Second-order perturbation theory made rigorous: a lower bound on the ¹S energy of Al¹¹⁺

In Al¹¹⁺, N = 2 electrons move around a fixed nucleus of charge Z = 13. In atomic units their nonrelativistic Hamiltonian is H = h₁ + h₂ + 1/r₁₂, with h = −½∇² − Z/r. We bound E, the lowest energy with total spin S = 0, orbital angular momentum L = 0 and even parity, in the continuum and not just in a basis set. H conserves those and the z components of S and L, so we fix them all. States and levels of H always mean those of this sector. Working is shown rounded, but the final bounds have been verified in interval arithmetic from the exact integrals. Bounds on E are rounded outwards, and the windows between them come from the printed numbers. Some other working uses unrounded values, so its last digits may not match, and a number printed as zero may only be small.

Shells and pairs
The levels of h are −Z²/2n², which is −84.5 for the K shell (1s) and −21.125 for the L shell (2s and 2p). Call everything orthogonal to them external, or X. There h ≥ −Z²/18 = −9.39. The lowest occupation of the shells is K², with a one-electron energy of −Z² = −169. Its only ¹S term comes from the configuration 1s². Call it Φ. Here are the hydrogenic pair states ψ, with the mean number of pairs that Φ has in each. The last column is the squared norm of the part of ψ/r₁₂ in which both electrons are external.
pair | number | ⟨r₁₂⟩ | ⟨1/r₁₂⟩ | both external
1s² ¹S | 1 | 0.1683 | 8.125 | 32.4

The upper bound
Summed over the pairs, the repulsion is 8.12, so the hydrogenic state has the energy −160.88. With Z − q in place of Z in its orbitals, it has −(Z² − q²) + 0.6250(Z − q). That is least at q = 0.312, and gives E ≤ −160.97.

Floors under the other states
Bazley's inequality says that 1/r₁₂ ≥ Π(Π r₁₂ Π)⁻¹Π for any projector Π on pair states. Take Π to project on the KK pair state. The resulting Hamiltonian conserves the occupation of the shells. A pair within Π keeps a repulsion of 1/⟨r₁₂⟩. All other pairs keep nothing.

Each other occupation that occurs in the sector has a floor under its energy.
occupation | floor
KL | −105.62
KX | −93.89
L² | −42.25
LX | −30.51
X² | −18.78
Φ itself keeps a repulsion of 5.94, for an energy of −163.06. So far, then, E ≥ −163.06.

Treating Φ exactly
We needn't give up any repulsion in Φ. Let μ = ⟨Φ|H|Φ⟩ = −160.88, and let R = (H − μ)Φ be the residual. Divide the states orthogonal to Φ into parts, such that H is at least the operator that equals μ + g_c on part c, and let w_c be the squared norm of R in that part. For a state aΦ + Σ χ_c, completing the square in each χ_c gives
⟨H − μ + x⟩ ≥ x|a|² + Σ [2 Re(a⟨χ_c|R⟩) + (x + g_c)|χ_c|²] ≥ [x − Σ w_c/(x + g_c)]|a|².
So E ≥ μ − x whenever every x + g_c is positive and x ≥ Σ w_c/(x + g_c). This is the Feshbach–Schur, or Löwdin, bound. Each gap g_c is a floor less μ.

Since Φ is an eigenstate of Σ h_i, R is just the part of (Σ 1/r_ij)Φ that is orthogonal to Φ. Its weight in KX can be estimated from the spherical mean Y(r) of the potential that an outer electron feels from the other. The external part of Y times its orbital has a squared norm of ⟨Y²⟩ less the part within K and L, which is 71.98 − 67.36 = 4.62 for 1s. That adds up to 9.23 over the outer electrons, and with exchange and the other moves it is 9.23. Its whole squared norm is the variance σ² = 46.7, and the lowest gap is g = 55.25. Temple's inequality would give x = σ²/g = 0.844. Our inequality with a single part needs x(x + 55.25) = 46.7, or x = 0.832. But not all of R lies at the lowest floor. With one part for each occupation, x = 0.43:
part | weight w | gap g | w/(x + g)
KL | 2.70 | 55.25 | 0.05
KX | 9.23 | 66.99 | 0.14
L² | 0.229 | 118.6 | 0.00
LX | 2.11 | 130.4 | 0.02
X² | 32.4 | 142.1 | 0.23

Step 1
We can divide a part further by the hydrogenic shell n of its external electrons, counting the continuum as n = ∞. Beyond shell n, each has h ≥ −Z²/2(n + 1)². At each step we try separating the next shell wherever we can, as far as n = 4 for one external electron and n = 3 for two.

The Hamiltonian H′ behind the floors discards D = H − H′ ≥ 0, whose mean in Φ is Δ = 8.12 − 5.94 = 2.18. With P = |Φ⟩⟨Φ|, our bound amounts to dropping (1 − P)D(1 − P). If we drop (1 − τP)D(1 − τP) instead, R is multiplied by τ, and Φ loses (1 − τ)²Δ. Writing s = Σ w_c/(x + g_c), the condition becomes x ≥ (1 − τ)²Δ + τ²s, which at the best τ is x ≥ sΔ/(s + Δ).

try | x falls by
separate n = 3 in KX | 0.01
separate n = 3 in LX | 0.00
separate n = 3 in X² | 0.01
use the discarded repulsion | 0.07
So we use the discarded repulsion. Then x = 0.36, with s = 0.43.

Step 2
try | x falls by
separate n = 3 in KX | 0.01
separate n = 3 in LX | 0.00
separate n = 3 in X² | 0.01
We keep a try only if it lowers x by at least 0.02, before rounding. Here none does, so we stop.

The proof
Take x = 0.37. The lowest gap of any state is 55.25, so every x + g_c is positive, and Σ w_c/(x + g_c) = 2.6987/55.620 + 9.2330/67.356 + 0.22915/119.00 + 2.1126/130.73 + 32.378/142.47 = 0.431. With Δ = 2.182, that makes sΔ/(s + Δ) = 0.360 ≤ x. So E ≥ μ − 0.37, with μ ≥ −160.88.

Result
−161.25 ≤ E ≤ −160.97. The window of 0.28 is 3.4% of the hydrogenic state's repulsion, where Bazley's inequality alone left 2.09.